Exactly solvable pieces for the spin-3/2 Heisenberg model on the anisotropic triangular lattice, J = (1, 1/4)

Spins 3/2 sit on the infinite anisotropic triangular lattice. Its 2D cell has one site (A), and A(0,1) is A shifted by (0,1) cells. Each cell's three bonds form two symmetry classes:
class 1, J₁ = 1: A–A(0,1), A–A(1,−1) (making a connected net)
class 2, J₂ = 1/4: A–A(1,0) (making chains)
H = Σ J Sᵢ·Sⱼ counts each bond once, with ħ = 1. Bound the ground-state energy per site, e.

Decimal bounds are rounded outwards (lower ones down, upper ones up). Gaps and percentages come from the printed numbers.

Let cₖ be the mean of ⟨S·S⟩ over class k. The classes have 2 and 1 bonds per site, so e = 2c₁ + (1/4)c₂. An operator inequality on a small piece, averaged over its symmetry copies, constrains c₁ and c₂ in any state. Minimizing e under such constraints gives a lower bound. A piece's sites are numbered as listed, and a sum of spins shares its letter with its quantum number.

Single bonds allow −15/4 ≤ c₁, c₂ ≤ 9/4, so e ≥ −135/16, with the optimum c = (−15/4, −15/4).

Stars.
(a) On the four-arm star {A, A(0,1), A(0,−1), A(1,−1), A(−1,1)}, K = S₂+S₃+S₄+S₅ and T = S₁+K give S₁·K = (1/2)T(T+1) − (1/2)K(K+1) − 15/8, with minimum −21/2 at (K, T) = (6, 9/2) (next −9 at (5, 7/2), then −15/2 at (4, 5/2)). Its four bonds of class 1 give 4c₁ ≥ −21/2, which the last optimum's −15 violates.
(b) On the six-arm star {A, A(1,0), A(−1,0), A(0,1), A(0,−1), A(1,−1), A(−1,1)}, K = S₂+…+S₇ and T = S₁+K give S₁·K = (1/2)T(T+1) − (1/2)K(K+1) − 15/8, with minimum −15 at (K, T) = (9, 15/2) (next −27/2 at (8, 13/2), then −12 at (7, 11/2)). Its bonds 1–4, 1–5, 1–6, 1–7 (class 1) and 1–2, 1–3 (class 2) give 4c₁ + 2c₂ ≥ −15, which the last optimum's −45/2 violates.
By (a) and (b), e = (3/8)(4c₁) + (1/8)(4c₁ + 2c₂) ≥ −63/16 − 15/8 = −93/16, now at c = (−21/8, −9/4).

Simplices.
(c) On the triangle {A, A(1,0), A(0,1)}, T = S₁+S₂+S₃ gives S₁·S₂ + S₁·S₃ + S₂·S₃ = (1/2)T(T+1) − 45/8, with minimum −21/4 at T = 1/2 (next −15/4 at 3/2, then −5/4 at 5/2). Its bonds 1–3, 2–3 (class 1) and 1–2 (class 2) give 2c₁ + c₂ ≥ −21/4, which the last optimum's −15/2 violates.
By (a) and (c), e = (3/8)(4c₁) + (1/4)(2c₁ + c₂) ≥ −63/16 − 21/16 = −21/4, now at c = (−21/8, 0).

Complete multipartite pieces.
(d) On the square {A, A(1,0), A(0,1), A(1,−1)} (opposite corners first), K = S₁+S₂, L = S₃+S₄ and T = K+L give K·L = (1/2)T(T+1) − (1/2)L(L+1) − (1/2)K(K+1), with minimum −12 at (K, L, T) = (3, 3, 0) (next −11 at (3, 3, 1)). Its four bonds of class 1 give 4c₁ ≥ −12, which the last optimum's −21/2 satisfies.
They gain nothing, as c = (−21/8, 0) still satisfies both inequalities kept for these pieces. The other is 2c₁ + 2c₂ ≥ −12, from equal weights on the square {A, A(0,1), A(1,0), A(−1,1)} (opposite corners first).

Pieces with weighted inner bonds.
(e) On the bow tie {A, A(0,1), A(−1,1), A(0,−1), A(1,−1)}, K = S₂+S₃, L = S₄+S₅, M = K+L and T = S₁+M give 2S₁·M + S₄·S₅ + S₂·S₃ = T(T+1) − M(M+1) + (1/2)L(L+1) + (1/2)K(K+1) − 45/4, with minimum −33/2 at (K, L, M, T) = (2, 2, 4, 5/2), (2, 3, 5, 7/2) and (3, 3, 6, 9/2) (next −31/2 at (1, 2, 3, 3/2) and (1, 3, 4, 5/2)), up to swapping like groups of sites. Its bonds 1–2, 1–3, 1–4, 1–5 (class 1) and 2–3, 4–5 (class 2), counted with their weights, give 8c₁ + 2c₂ ≥ −33/2, which the last optimum's −21 violates.
By (a) and (e), e = (1/4)(4c₁) + (1/8)(8c₁ + 2c₂) ≥ −21/8 − 33/16 = −75/16, now at c = (−21/8, 9/4).

Trial states give upper bounds.
Put A up, reversing with each step along the second axis. Then 2 of 2 and 0 of 1 bonds are antiparallel, so c = (−9/4, 9/4) and e ≤ −63/16 = −3.9375.
On each antiparallel bond, with i up and j down, now apply exp(−2iθ SˣᵢSʸⱼ), and write s = sin θ, u = cos θ. These gates commute, and a partner of spin S shortens a site's mean spin by u^(2S). Summing 2S over a site's partners gives m = 12. With g = uᵐ⁻¹, a gated bond's ⟨S·S⟩ is multiplied by gᵢgⱼ + s(gᵢ + gⱼ), and any other's by u^(2S) for each partner that its ends don't share:
  c₁ = −(9/4)u²² − (9/2)su¹¹
  c₂ = (9/4)u¹²
At s = 0.09, c ≈ (−2.4447, 2.1428) and e ≤ −4.3537.

Each row keeps the pieces above it, except in the last column. Gaps run from the exact fractions above to the −4.3537 of the gated state, relative to its magnitude.
pieces added | inequalities kept for these pieces (the strongest for each left side) | e ≥ | gap | e ≥ from these and single bonds
single bonds | 4 | −8.4375 | 94% | −8.4375
stars | 6 | −5.8125 | 34% | −5.8125
simplices | 1 | −5.2500 | 21% | −6.9375
complete multipartite pieces | 2 | −5.2500 | 21% | −6.7500
pieces with weighted inner bonds | 82 | −4.6875 | 7.7% | −4.6875
The last column also rests on:
  for simplices, e = (3/2)c₁ + (1/4)(2c₁ + c₂) ≥ −45/8 − 21/16 = −111/16
  for complete multipartite pieces, e = (7/16)(4c₁) + (1/8)(2c₁ + 2c₂) ≥ −21/4 − 3/2 = −27/4
  for pieces with weighted inner bonds, e = (1/4)(−c₂) + (1/4)(8c₁ + 2c₂) ≥ −9/16 − 33/8 = −75/16
Of the inequalities kept in all rows together, 85 aren't printed above, as no bound in the table needs them.

So −4.6875 ≤ e ≤ −4.3537. The gated state leaves slack 0.7212 in (a) and 1.2280 in (e). Multiplied by 1/4 and 1/8, that is 54% and 46% of the gap of 0.3338. With e ≤ −4.3537, single bonds and the lettered inequalities force −2.625 ≤ c₁ ≤ −2.291; c₂ ≥ 0.914. Separable pairs have c₁ ≥ −9/4, so there are entangled bonds in class 1.

Varying J₂ alone also uses:
  8c₁ + 10c₂ ≥ −69/2, from weights 3 (4–5, 6–7) and 2 (1–2, 1–3, 1–4, 1–5, 1–6, 1–7) on the 7-site piece {A, A(1,0), A(−1,0), A(0,1), A(−1,1), A(0,−1), A(1,−1)}
  22c₁ + 11c₂ ≥ −195/4, from weights 4 (1–2, 1–3, 1–4, 1–5, 1–6, 1–7) and 3 (2–3, 4–5, 6–7) on the three-triangle windmill {A, A(1,0), A(0,1), A(−1,0), A(−1,1), A(0,−1), A(1,−1)}
  22c₁ + 14c₂ ≥ −57, from weights 6 (6–7), 4 (1–2, 1–3, 1–4, 1–5, 1–6, 1–7) and 3 (2–3, 4–5) on the three-triangle windmill {A, A(1,0), A(0,1), A(−1,0), A(−1,1), A(0,−1), A(1,−1)}
  32c₁ + 10c₂ ≥ −66, from weights 5 (1–2, 1–3, 1–4, 1–5, 1–6, 1–7) and 3 (2–3, 2–4, 5–6, 5–7) on the 7-site piece {A, A(1,0), A(0,1), A(1,−1), A(−1,0), A(0,−1), A(−1,1)}
The bound is then a broken line:
J₂ | optimal c | e ≥
0 to 1/2 | (−21/8, 9/4) | −21/4 + (9/4)J₂
1/2 to 5/8 | (−33/16, 0) | −33/8
5/8 to 1 | (−159/88, −9/11) | −159/44 − (9/11)J₂
1 to 14/11 | (−37/44, −11/4) | −37/22 − (11/4)J₂
14/11 to 2 | (−29/36, −101/36) | −29/18 − (101/36)J₂